Glauber dynamics of the Blume–Capel model on the honeycomb bilayer

Every site of the honeycomb bilayer (each site has 3 in-plane bonds and 1 interlayer bond) has a spin +, 0 or −. A configuration's weight has a factor 2/3 per in-plane bond that is ++ or −− (its inverse if +−) and 9/10 per interlayer bond that is ++ or −− (its inverse if +−). At rate 1 each site is redrawn given the rest. Bound the generator's least nonzero decay rate Δ, for all large periodic systems whose sides are multiples of 6 cells.

All bounds and ranges are rounded outwards (lower limits down, upper ones up). The percentage width comes from the printed bounds.

Dobrushin's bound. A one-site difference between two coupled copies heals at rate 1. It spreads to a neighbour no faster than its influence, the total variation by which it changes that neighbour's law. So Δ ≥ 1 − Σ influence. Throughout, outside neighbours are treated as independent, even if shared or adjacent, which only adds cases. A site's law, as one neighbour (the partner) changes, with one row for each value of its odds, up to symmetry:
other neighbours | odds +:0:− without the partner | odds if the partner is +, 0, − | influence (decimals rounded up)
in-plane bond:
in-plane +−, interlayer 0 | 1:1:1 | 4:6:9, 1:1:1, 9:6:4 | 5/19
in-plane +−, interlayer + | 81:90:100 | 9:15:25, 81:90:100, 729:540:400 | 0.2706
in-plane +0, interlayer − | 400:540:729 | 1600:3240:6561, 400:540:729, 100:90:81 | 0.2766
in-plane +0, interlayer 0 | 4:6:9 | 16:36:81, 4:6:9, 1:1:1 | 110/399
in-plane +0, interlayer + | 9:15:25 | 4:10:25, 9:15:25, 81:90:100 | 0.2721
in-plane ++, interlayer − | 1600:3240:6561 | 6400:19440:59049, 1600:3240:6561, 400:540:729 | 0.2589
in-plane ++, interlayer 0 | 16:36:81 | 64:216:729, 16:36:81, 4:6:9 | 0.2489
in-plane ++, interlayer + | 4:10:25 | 16:60:225, 4:10:25, 9:15:25 | 500/2107
interlayer bond:
in-plane +0− | 1:1:1 | 81:90:100, 1:1:1, 100:90:81 | 19/271
in-plane ++− | 4:6:9 | 9:15:25, 4:6:9, 400:540:729 | 0.0735
in-plane ++0 | 16:36:81 | 4:10:25, 16:36:81, 1600:3240:6561 | 0.0656
in-plane +++ | 64:216:729 | 16:60:225, 64:216:729, 6400:19440:59049 | 0.0520
With the largest influences rounded up, 1 − (3·0.2766 + 1·0.0735) gives Δ ≥ 0.0967.

Pairs. Minus the generator is a sum H of projectors hₓ = 1 − (conditional average over site x), which commute unless adjacent, so H² ≥ H + Σ{h,h′} over bonds. Also {h,h′} ≥ −c(h + h′), with c the two sites' maximal correlation given the rest. The largest distinct values:
bond | their odds without each other | joint weights | c²
in-plane | 81:90:100, 81:90:100 | [[6561,10935,18225], [10935,12150,13500], [18225,13500,10000]] | 0.0686
in-plane | 81:90:100, 1:1:1 | [[324,486,729], [540,540,540], [900,600,400]] | 0.0689
in-plane | 81:90:100, 100:90:81 | [[3600,4860,6561], [6000,5400,4860], [10000,6000,3600]] | 0.0685
in-plane | 1:1:1, 1:1:1 | [[4,6,9], [6,6,6], [9,6,4]] | 25/361
interlayer | 4:6:9, 4:6:9 | [[144,240,400], [240,360,540], [400,540,729]] | 0.00421
interlayer | 4:6:9, 1:1:1 | [[324,360,400], [540,540,540], [900,810,729]] | 0.00454
interlayer | 4:6:9, 9:6:4 | [[729,540,400], [1215,810,540], [2025,1215,729]] | 0.00416
interlayer | 1:1:1, 1:1:1 | [[81,90,100], [90,90,90], [100,90,81]] | 361/73441
So c ≤ 5/19 on in-plane bonds and 19/271 on interlayer bonds. Then 1 − (3·5/19 + 1·19/271) gives Δ ≥ 0.140.

The coefficient of h may depend on the other sites, which h leaves alone. An exact check shows {h,h′} + ah + a′h′ ≥ 0 with these a, listed by the site's odds without its partner, for partner +, 0, −:
in-plane bond: 4:10:25 → 0.26, 0.21, 0.18; 16:36:81 → 0.26, 0.21, 0.2; 1600:3240:6561 → 0.26, 0.22, 0.22; 9:15:25 → 0.28, 0.23, 0.23; 400:540:729 → 0.27, 0.24, 0.26; 81:90:100 → 0.29, 0.25, 0.27; 100:90:81 → 0.27, 0.25, 0.29; 729:540:400 → 0.26, 0.24, 0.27; 9:6:4 → 0.25, 0.24, 0.28; 25:15:9 → 0.23, 0.23, 0.28; 6561:3240:1600 → 0.22, 0.22, 0.26; 81:36:16 → 0.2, 0.21, 0.26; 25:10:4 → 0.18, 0.21, 0.26; 4:6:9 → 0.28, 0.24, 0.25; 1:1:1 → 0.28, 0.25, 0.28
interlayer bond: 64:216:729 → 0.04, 0.04, 0.04; 81:36:16 → 0.06, 0.06, 0.06; 729:216:64 → 0.04, 0.04, 0.04; 16:36:81 → 0.06, 0.06, 0.06; 4:6:9 → 0.07, 0.07, 0.07; 9:6:4 → 0.07, 0.07, 0.07; 1:1:1 → 0.08, 0.07, 0.08
Over its bonds, a site's a add up, for example, to 0.2 + 2·0.28 + 0.07 = 0.83 amid in-plane ++−, interlayer 0; 0.22 + 2·0.27 + 0.07 = 0.83 amid in-plane ++−, interlayer −; 0.23 + 0.25 + 0.26 + 0.08 = 0.82 amid in-plane +0−, interlayer +; 0.25 + 0.25 + 0.25 + 0.07 = 0.82 amid in-plane +0−, interlayer 0; 0.26 + 0.25 + 0.23 + 0.08 = 0.82 amid in-plane +0−, interlayer −; 2·0.27 + 0.22 + 0.07 = 0.83 amid in-plane +−−, interlayer +; 0.2 + 2·0.28 + 0.07 = 0.83 amid in-plane +−−, interlayer 0. The largest possible sum is 0.83, so Δ ≥ 0.17.

Clusters. A semidefinite program shares the products in H² among the bonds and the connected sets of k sites, so that each set's Σb{h,h′} + Σah is ≥ 0 for every boundary. Then Δ ≥ 1 − Σa, summed over the sets that contain a site.
k | shapes | boundary cases | Δ ≥ (each a constant) | Δ ≥ (each a depends on the neighbours) | unknowns in the latter | seconds
2 | 2 | 148 | 0.140 | 0.196 | 66 | 0.2
3 | 2 | 1753 | 0.162 | 0.211 | 281 | 36
Without the positive products of non-neighbours, k = 3 gives 0.207.

Upper bound. Δ ≤ ⟨H²⟩/⟨H⟩ for any test function. Take Σεₓuₓ, with u = 1, 0, −1 on +, 0, − and ε alternating in sign. With dₓ = hₓuₓ, the ratio is 1 + 2Σ_bonds Re(ε*ε′)⟨dd′⟩/Σ_sites |ε|²⟨d²⟩. Each average lies between its extremes over all boundary conditions of a surrounding patch:
patch | ⟨d²⟩ | ⟨dd′⟩ in-plane | ⟨dd′⟩ interlayer | Δ ≤
8 sites (0.2 s) | 0.484 to 0.586 | 0.106 to 0.144 | 0.0253 to 0.0361 | 0.415
10 sites (0.2 s) | 0.501 to 0.584 | 0.108 to 0.143 | 0.0262 to 0.036 | 0.401
Per cell, the last is 1 + (−12·0.108 − 4·0.0262)/(4·0.584). So 0.211 ≤ Δ ≤ 0.401, a width of 47% of the upper bound.